Stability against breakup of charges (−2, −2, −2, +3, +3) of masses (3, 3, 2, 1, 1) in a plane

Five point charges move in a continuous plane, with H = Σ pᵢ²/2mᵢ + Σᵢ<ⱼ qᵢqⱼ/rᵢⱼ and ħ = 1. Particles 1 to 5 have charges −2, −2, −2, +3, +3 and masses 3, 3, 2, 1, 1. E is the bottom of the spectrum, at zero total momentum, with identical particles symmetric in space. Labels such as 14 name groups of particles. Is there a bound state, and by how much?

All bounds are rounded outwards (lower ones down, upper ones up). Percentages come from the printed numbers and, except the first trial function's, are rounded down.

By the HVZ theorem the continuum starts at the lowest breakup into two fragments. A trial energy proves binding only against lower bounds on those. A fragment with no attraction counts as 0, and a pair with attraction −g/r and ν = 1/mᵢ + 1/mⱼ has −2g²/ν. Triples are bounded below by a verified local energy (Barta) or by their pairs, and quadruples by a splitting into triples. Upper bounds come from Gaussians or from their own breakups. Rounded outwards:
14, 15, 24, 25: g = 6, ν = 4/3, energy −54
34, 35: g = 6, ν = 1.5, energy −48
124, 125: [−76.751, −76.217], at least 41% below its pair 14
134, 135, 234, 235: [−72.002, −71.472], at least 32% below its pair 14
145, 245: [−54.104, −54.000], not shown to be below its pair 14
345: [−48.122, −48.000], not shown to be below its pair 34
1234, 1235: [−84.820, −76.217]
1245: [−142.261, −115.222]
1345, 2345: [−132.798, −108.138]

The breakups, up to symmetry, are:
fragments | their charges | energy
134 + 25 | −1, +1 | [−126.002, −125.472]
124 + 35 | −1, +1 | [−124.751, −124.217]
1245 + 3 | +2, −2 | [−142.261, −115.222]
1345 + 2 | +2, −2 | [−132.798, −108.138]
1234 + 5 | −3, +3 | [−84.820, −76.217]
145 + 23 | +4, −4 | [−54.104, −54.000]
345 + 12 | +4, −4 | [−48.122, −48.000]
123 + 45 | −6, +6 | 0
The threshold is in [−142.261, −125.472]. If the lowest breakup has oppositely charged fragments, their 1/r tail binds them. Here every breakup is of that type. So the system is bound whatever a trial function gives.

A first trial function is exp(−Σ aᵢⱼrᵢⱼ²), with a₁₄ = a₁₅ = a₂₄ = a₂₅ = 11, a₃₄ = a₃₅ = 8.4 and the rest zero. Its kinetic energy is Σaν ≈ (4 × 11 × 4/3 + 2 × 8.4 × 1.5) ≈ 83.9. Each ⟨1/r⟩ is √(2π/Ω), where Ω is the pair's resistance in a network of conductances aᵢⱼ: Ω₁₂ = 0.09091, Ω₁₃ = Ω₂₃ = 0.1050, Ω₁₄ = Ω₁₅ = Ω₂₄ = Ω₂₅ = 0.06190, Ω₃₄ = Ω₃₅ = 0.07597, Ω₄₅ = 0.06579. The potential energy is 4 × 8.314 + 8 × 7.736 − 24 × 10.07 − 12 × 9.094 + 9 × 9.773 ≈ −167.7. The total, about −83.8, is 41% short of −142.261.

Sums of such Gaussians, symmetrized and with every aᵢⱼ locally optimized as a random search adds terms, under a growing cap on their widths, give in ball arithmetic the upper bounds U. Margins are relative, and rounded down.
Gaussians | U | margin below −142.261 | below −125.472 (no proof) | seconds
1 | −114.3 | −19.7% | −8.91% | 0.02
4 | −139.5 | −1.95% | 11.1% | 0.08
12 | −150.2 | 5.58% | 19.7% | 0.4
35 | −152.917 | 7.49% | 21.8% | 1.4
100 | −153.464 | 7.87% | 22.3% | 4.8
300 | −153.540 | 7.92% | 22.3% | 31

U first passes −142.261 with 12 Gaussians. The system is bound, by at least 11.2. A separate splitting of H into triples gives E ≥ −227.94, so the binding energy is at most 103.

In the last trial state (⟨1/r⟩ is rounded so as to raise the energy, and ⟨r⟩ is uncertified):
pairs | qᵢqⱼ | ⟨1/r⟩ | ⟨r⟩ | ⟨r⟩ of the pair alone
12 | +4 | 9.2661 | 0.161 | –
13, 23 | +4 | 8.6026 | 0.175 | –
14, 15, 24, 25 | −6 | 13.997 | 0.142 | 0.111
34, 35 | −6 | 12.544 | 0.155 | 0.125
45 | +9 | 8.1689 | 0.184 | –